Bosons with three-body repulsion on the diamond lattice at filling 1

Each site of the infinite diamond lattice holds any number of bosons, n = b†b. A site has 4 neighbours.
H = −Σ_⟨ij⟩ K_ij + Σ u_i, with K_ij = b_i†b_j + h.c. and u = ½n(n − 1) + n(n − 1)(n − 2).
Bound e, the lowest energy per site at mean density ⟨n⟩ = 1.

Bounds and percentage ranges are rounded outwards (lower ends down, upper ends up). Gaps and other percentages come from the printed numbers.

Anderson's bound writes H as a sum of overlapping cluster Hamiltonians h, each at least its lowest level. A chemical potential handles the density: replacing u by v = u + 2.1n shifts e by 2.1. Each h conserves N = Σ n, so small N can be diagonalized (levels at or near the minimum are rounded down, to certified floors). For the tail of large N, h is bounded by a sum of one-site floors, since ±K_ij ≤ n_i + n_j.
A bond has h = −K₁₂ + ¼(v₁ + v₂). On |1, 1⟩, |2, 0⟩ (symmetrized) it is [1.05, −2; −2, 1.3]. For N = 0…4 the lowest levels are 0, −0.475, −0.829, −0.821, −0.257. For whole n the floor is 0.25n³ − 0.625n² − 0.1n ≥ 2n − 5.175 on each end, so h ≥ 2N − 10.35, which is at least −0.35 from N = 5 on. So e ≥ −2.1 + 2 × (−0.829) ≥ −3.758.

For the star of bonds around a site, let h be 0.58u + 1.19n at the centre, plus the mean of 0.42u + 1.42n − 2K over its 4 neighbours. For N = 0…8 the lowest levels are 0, −0.311, −0.563, −0.733, −0.818, −0.8189, −0.731, −0.546, −0.247, and none is below 0.187 from there to N = 11. For whole n the floor is 0.58n³ − 1.45n² + 0.06n ≥ 0.7n − 2.44 on the centre and 0.105n³ − 0.2625n² + 0.0125n ≥ 0.7n − 1.59 on each of 4 tips, so h ≥ 0.7N − 8.8, which is at least −0.4 from N = 12 on. The stars add up to H with u replaced by u + 2.61n, so e ≥ −2.61 − 0.8189 ≥ −3.429.

Trial states bound e from above. The best Gutzwiller product of one-site states that was found has probabilities P(0), P(1), … ≈ 0.289, 0.453, 0.228, 0.029, 0.001, <0.001, … with |⟨b⟩| = 0.97. From its unrounded amplitudes, on-site energy 0.5182 and hopping −3.7477 give e ≤ −3.229. Products of clusters of 2 sites, holding 1/4 of the bonds, give −3.239. Those of 4 sites, holding 3/8 of the bonds, give −3.245.

In the table, a cluster's bonds first have equal weights within a class, each with its share of its ends. Then each u, n and bond gets its own weight. The chemical potential is optimized for every entry. Sectors up to the listed N are certified one by one, on symmetric states, which hold the lowest level by Perron–Frobenius. A double star is a bond and every bond that touches it. Gaps from the reweighted bounds to −3.245 are relative to T = 3.75, the size of the hopping energy in the cluster product.
clusters | sites | N ≤ | states in the largest sector | e ≥ (equal) | e ≥ (reweighted) | gap | seconds
bonds | 2 | 24 | 13 | −3.758 | −3.758 | 14% | 0.05
stars | 5 | 13 | 194 | −3.431 | −3.429 | 4.9% | 0.2
hexagons | 6 | 15 | 1353 | −3.433 | −3.433 | 5.0% | 0.5
double stars | 8 | 19 | 20449 | −3.383 | −3.370 | 3.3% | 11

Once averaged over the lattice's symmetries, a state has the same ⟨n⟩, ⟨u⟩ and ⟨K⟩ throughout each class, and reweighting exploits that. The optimum of the equally weighted double stars has these uncertified averages:
part | averages | its best share of the class's u or K
α: 2 sites of degree 4 | ⟨n⟩ = 1.00, ⟨u⟩ = 0.457 | 0.69
β: 6 sites of degree 1 | ⟨n⟩ = 1.00, ⟨u⟩ = 0.412 | 0.31
1 bond α–α | ⟨K⟩ = 1.84 | 0.30
6 bonds α–β | ⟨K⟩ = 1.92 | 0.70
After reweighting, ⟨u⟩ = 0.446 on sites and ⟨K⟩ = 1.91 on bonds. Leaving the weights of n, of u or of the bonds unoptimized gives −3.371, −3.375 or −3.382. With all weights free, also making equivalent sites agree on every P(n) up to n = 4 gives −3.369. At the reweighted optimum (−3.370) the 8-site cluster has N = 8, and P(n) ≈ 0.276, 0.472, 0.229, 0.023, <0.001, … on a site of degree 4, against 0.287, 0.456, 0.228, 0.028, 0.001, <0.001, … in the cluster product. Thus −3.369 ≤ e ≤ −3.245, and the Gutzwiller bound is too high by 0.42% to 3.8% of T.

With the hopping scaled by s, using reweighted stars:
s | e ≥ | Gutzwiller e ≤ | its largest |⟨b⟩|
1/4 | −0.633 | −0.548 | 0.90
1/2 | −1.534 | −1.399 | 0.94
3/4 | −2.473 | −2.301 | 0.96
5/4 | −4.397 | −4.173 | 0.97
3/2 | −5.371 | −5.127 | 0.98
2 | −7.333 | −7.055 | 0.98
As e is concave in s, the true hopping energy at s = 1 is at least (−7.333 + 3.245)/1 = −4.088 and at most (−3.245 + 0.633)/0.75 < −3.482.